Weighted cluster bounds for the infinite-U Hubbard model on the Bernal bilayer of honeycomb lattices at n = 1/4

Spin-½ electrons move on an infinite two-dimensional lattice with sites A, B, C and D in each cell, and the operators c are projected so that no site is doubly occupied. Each cell's bonds, with the far end's cell offset in brackets, are of two types:
  α (in the layers): A–B, C–D, B–A(1,0), D–C(1,0), B–A(0,1), D–C(0,1), with t = 1
  β (between the layers): B–C, with t = 0.5
Coordination numbers are 3 for A and D, and 4 for B and C.

  H = −Σ_bonds t T_ij,

with T_ij = Σ_σ (c†_iσ c_jσ + h.c.) and n_i = n_i↑ + n_i↓. There are n = 1/4 electrons per site, or 1 per cell, and e is the ground-state energy per site. How well do clusters of 2 to 10 sites bound e from below?

Bounds are rounded outwards (lower ones down, upper ones up), and levels are rounded down unless marked “about”. Unless stated otherwise, gaps and percentages come from the printed numbers.

Single bonds. Sharing each site's terms equally among its bonds writes H − μ Σ n_i, with μ = −3.5, as a sum of two-site operators h.
  α, 6 per cell (1 = A, 2 = B): h = −T_12 + (7/6) n_1 + 0.875 n_2. With N = 0 to 2 electrons the lowest levels are 0, 49/48 − (1/48)√2353 ≥ 0.0102 and 49/24.
  β, 1 per cell (1 = B, 2 = C): h = −0.5 T_12 + 0.875(n_1 + n_2). The levels are 0, 0.375 and 1.75.
A cell has ⟨Σ n_i⟩ = 1, so e ≥ [6 × (0) + 0 − 3.5]/4 = −0.8750.

Upper bounds come from trial states. Uncorrelated sites, filled at random, have energy 0. A Fermi sea with one fixed spin direction on each site (a net spin of 0.12 per site) gives e ≤ −0.5568. Separate strips holding 6/7 of the bonds, in matrix-product states of bond dimension 50, give e ≤ −0.5281. A gap is the distance from a lower bound to −0.5568, relative to the energy 0.5568 gained over the uncorrelated sites.

Anderson's clusters. Averaging a ground state over the lattice's symmetries keeps its energy and gives equivalent terms equal means. The equivalent sites are A ~ D and B ~ C. So if a cluster operator h has the same total coefficient, for each type of term, as one cell of H − μ Σ n_i, then 4e − μ = ⟨h⟩, which is at least the lowest level λ of h over all sectors of particle number and Sᶻ. Each bound has its own best μ, and a cluster's means refer to a mixture of the lowest states of h with the right density. The table gives the lower bound on e when each total is shared equally, and when the shares are optimized. Sites are named by position, so B10 is site B of cell (1,0).
row | sites | shape | bonds | largest sector | equal weights | optimized | gap | seconds
(a) | A00 B00 C00 | path | 1α 1β | 6 | −1.0681 | −0.8151 | 46% | <0.1
(b) | B00 C00 D00 A01 | path | 2α 1β | 12 | −0.8151 | −0.8151 | 46% | <0.1
(c) | A00 B00 C00 A01 | star | 2α 1β | 12 | −1.0681 | −0.8151 | 46% | <0.1
(d) | B00 C00 D00 A01 A10 | tree | 3α 1β | 30 | −0.8305 | −0.7914 | 42% | <0.1
(e) | A00 B00 C00 A01 A10 | star | 3α 1β | 30 | −0.9113 | −0.7773 | 40% | <0.1
(f) | B00 C00 D00 A01 B01 C01 | 6-ring | 4α 2β | 90 | −0.7778 | −0.7778 | 40% | <0.1
(g) | A00 B00 C00 A01 B01 A10 | tree | 4α 1β | 90 | −0.8567 | −0.7370 | 32% | 0.1
(h) | B00 C00 A01 B01 A10 B10 A11 | 6-ring, one dangling site | 6α 1β | 210 | −0.7810 | −0.7349 | 32% | 0.2
(i) | A01 B01 C01 A02 B10 A11 B11 | tree | 5α 1β | 210 | −0.8475 | −0.7215 | 30% | 0.3
(j) | B00 C00 D00 A01 B01 A10 B10 A11 | 6-ring, two dangling sites | 7α 1β | 560 | −0.7669 | −0.7349 | 32% | 0.4
(k) | D01 D10 A11 B11 C11 D11 A12 A21 | tree | 6α 1β | 560 | −0.7622 | −0.7622 | 37% | 0.2
(l) | B00 C00 D00 A01 B01 C01 A10 B10 A11 | two 6-rings | 8α 2β | 1680 | −0.7396 | −0.7231 | 30% | 1
(m) | B01 B02 B10 A11 B11 C11 A12 B12 A21 | tree | 7α 1β | 1680 | −0.7960 | −0.7020 | 26% | 1
(n) | B00 C00 D00 A01 B01 C01 A10 B10 C10 A11 | four 6-rings | 9α 3β | 4200 | −0.7423 | −0.7119 | 28% | 6
(o) | B01 D01 B10 D10 A11 B11 C11 D11 A12 A21 | tree | 8α 1β | 4200 | −0.8039 | −0.7081 | 27% | 2
With equal weights (d), (e), (g), (h), (i), (m), (n) and (o) each lose to some smaller cluster. Optimized, (g) with 6 sites beats every equal-weight row. At equal size, optimized (g) beats (f), (i) beats (h), (m) beats (l) and (o) beats (n) despite having fewer bonds.

Number the sites as listed, from 1. Row (a) has bonds α 12, β 23. Its optimized weights, at μ = −3.26, round to
  h = −6 T_12 − 0.5 T_23 + 6.52 n_1 + 6.02 n_2 + 0.5 n_3.
With 0, 1, 2, … electrons the lowest levels are about 0.000, −0.001, 0.75, 13.04. The proved minimum gives e ≥ [−0.0006 − 3.26]/4 ≥ −0.8152. A separate certificate, not shown, has less rounded coefficients, and its own minimum over all particle numbers gives −0.8151.

Row (e) has bonds α 12 24 25, β 23. Its optimized weights, at μ = −2.26, round to
  h = −6(T_12 + T_24 + T_25)/3 − 0.5 T_23 + 4.52(n_1 + n_4 + n_5)/3 + 4.55 n_2 − 0.03 n_3.
The levels are about 0.00, −0.849, −0.849, 0.20, 2.20, 9.04. The proved minimum gives e ≥ [−0.8491 − 2.26]/4 ≥ −0.7773.

Row (g) has bonds α 12 24 26 45, β 23. Its optimized weights, at μ = −2.11, round to
  h = −2.52(T_12 + T_26)/2 − 2.19 T_24 − 1.29 T_45 − 0.5 T_23 + 1.47(n_1 + n_6)/2 + 2.75 n_4 + 3.36 n_2 + 0.18 n_3 + 0.68 n_5.
The levels are about 0.00, −0.836, −0.840, −0.49, 0.32, 2.64, 8.44. The proved minimum gives e ≥ [−0.8403 − 2.11]/4 ≥ −0.7376. A separate certificate with less rounded coefficients gives −0.7370.

Row (m) has bonds α 14 27 34 45 57 59 78, β 56. In its certificate, at μ = −1.76, h is the sum over rows of the coefficient times the average of the operators.
operators | equal share | mean at equal shares (uncertified) | optimized coefficient, rounded
T_ij on α bonds, total −6:
  T_14, T_27, T_34, T_78 | 4/7 | 0.53 | −2.11
  T_45, T_57 | 2/7 | 0.51 | −3.12
  T_59 | 1/7 | 0.37 | −0.77
n_i on A and D, total 3.52:
  n_4, n_7 | 2/3 | 0.36 | 3.26
  n_9 | 1/3 | 0.09 | 0.26
n_i on B and C, total 3.52:
  n_1, n_2, n_3, n_8 | 2/3 | 0.21 | 0.66
  n_5 | 1/6 | 0.42 | 2.78
  n_6 | 1/6 | 0.08 | 0.08
The terms that leave no choice add −0.5 T_56.
The levels are about 0.00, −0.77, −1.048, −1.047, −0.91, −0.73, −0.47, 0.41, 2.39, 7.04. The proved minimum gives e ≥ [−1.0481 − 1.76]/4 ≥ −0.7021. A separate certificate with less rounded coefficients gives −0.7020. Equal weights let ⟨n_5⟩ exceed ⟨n_6⟩ by 0.34, and the optimum brings both to about 0.25.

Reweighting (m) gains 0.0940, or 39% of its gap at equal weights. By the unrounded bounds of separate runs, reweighting only n_i gives 78% of that gain and only T_ij gives 5%.

The gap 0.1452 of (m) splits among the terms of H by the difference of their uncertified means:
term | coefficient per site | mean in the bound | in the best trial state | part of the gap
T_ij on α bonds | −1.5 | 0.4340 | 0.3574 | 0.115
T_ij on β bonds | −0.125 | 0.4080 | 0.1658 | 0.030

Result: −0.7020 ≤ e ≤ −0.5568, a gap of 26%. The lower bound comes from the separate certificate for row (m).